Exactly solvable pieces for the spin-3/2 Heisenberg model on the trillium lattice

Spins 3/2 sit on the infinite trillium lattice (a chiral cubic net with three triangles at each site). Its 3D cell has four sites (A1 to A4), and A2(0,0,−1) is A2 shifted by (0,0,−1) cells. Each cell's twelve bonds are equivalent, with J = 1: A1–A2, A1–A2(0,0,−1), A1–A3, A1–A3(0,1,0), A1–A4, A1–A4(1,0,0), A2–A3, A2–A3(1,0,0), A2–A4(1,0,1), A2–A4(1,−1,1), A3–A4(0,−1,0), A3–A4(0,−1,1).
H = Σ J Sᵢ·Sⱼ counts each bond once, with ħ = 1. Bound the ground-state energy per site, e.

Decimal bounds are rounded outwards (lower ones down, upper ones up). Gaps and percentages come from the printed numbers.

Let c be the mean of ⟨S·S⟩ over the bonds. There are 3 bonds per site, so e = 3c. An operator inequality on a small piece, averaged over its symmetry copies, constrains c in any state. Minimizing e under such constraints gives a lower bound. A piece's sites are numbered as listed, and a sum of spins shares its letter with its quantum number.

Single bonds allow −15/4 ≤ c ≤ 9/4, so e ≥ −45/4, with the optimum c = −15/4.

Stars.
(a) On the six-arm star {A1, A2, A3, A4, A2(0,0,−1), A3(0,1,0), A4(1,0,0)}, K = S₂+…+S₇ and T = S₁+K give S₁·K = (1/2)T(T+1) − (1/2)K(K+1) − 15/8, with minimum −15 at (K, T) = (9, 15/2) (next −27/2 at (8, 13/2), then −12 at (7, 11/2)). Its six bonds give 6c ≥ −15, which the last optimum's −45/2 violates.
By (a), e = (1/2)(6c) ≥ −15/2, now at c = −5/2.

Simplices.
(b) On the triangle {A1, A2, A3}, T = S₁+S₂+S₃ gives S₁·S₂ + S₁·S₃ + S₂·S₃ = (1/2)T(T+1) − 45/8, with minimum −21/4 at T = 1/2 (next −15/4 at 3/2, then −5/4 at 5/2). Its three bonds give 3c ≥ −21/4, which the last optimum's −15/2 violates.
By (b), e = (3c) ≥ −21/4, now at c = −7/4.

Pieces with weighted inner bonds.
(c) On the three-triangle windmill {A1, A2, A3, A4, A3(0,1,0), A2(0,0,−1), A4(1,0,0)}, K = S₂+S₃, L = S₄+S₅, M = S₆+S₇, N = K+L+M and T = S₁+N give 4S₁·N + 3S₆·S₇ + 3S₄·S₅ + 3S₂·S₃ = 2T(T+1) − 2N(N+1) + (3/2)M(M+1) + (3/2)L(L+1) + (3/2)K(K+1) − 165/4, with minimum −195/4 at (K, L, M, N, T) = (1, 1, 1, 3, 3/2), (1, 1, 2, 4, 5/2), (1, 2, 2, 5, 7/2) and (2, 2, 2, 6, 9/2) (next −183/4), up to swapping like groups of sites. Its nine bonds, counted with their weights, give 33c ≥ −195/4, which the last optimum's −231/4 violates.
By (c), e = (1/11)(33c) ≥ −195/44, now at c = −65/44.

Trial states give upper bounds.
Point the spins in a plane, with A1 at 0°, A2 at 120°, A3 at 240°, A4 at 120°, and turn them by 0°, 0° and 240° per cell along the three axes. Then c = (9/4)cos 120°, so e ≤ −27/8 = −3.375.
Put A3 and A4 down and A1 and A2 up in every cell. Then 8 of 12 bonds are antiparallel, so c = −3/4 and e ≤ −9/4 = −2.25.
On each antiparallel bond, with i up and j down, now apply exp(−2iθ SˣᵢSʸⱼ), and write s = sin θ, u = cos θ. These gates commute, and a partner of spin S shortens a site's mean spin by u^(2S). Summing 2S over a site's partners gives m = 12. With g = uᵐ⁻¹, a gated bond's ⟨S·S⟩ is multiplied by gᵢgⱼ + s(gᵢ + gⱼ), and any other's by u^(2S) for each partner that its ends don't share:
  c = (3/4)u¹⁸ − (3/2)u²² − 3su¹¹
At s = 0.14, c ≈ −0.95556 and e ≤ −2.8666.

Each row keeps the pieces above it, except in the last column. Gaps run from the exact fractions above to the −27/8 of the coplanar state, relative to its magnitude.
pieces added | inequalities kept for these pieces (the strongest for each left side) | e ≥ | gap | e ≥ from these and single bonds
single bonds | 2 | −11.2500 | 233% | −11.2500
stars | 1 | −7.5000 | 122% | −7.5000
simplices | 1 | −5.2500 | 56% | −5.2500
pieces with weighted inner bonds | 2 | −4.4319 | 31% | −4.4319
Of the inequalities kept in all rows together, one isn't printed above, as no bound in the table needs it.

So −4.4319 ≤ e ≤ −3.3750.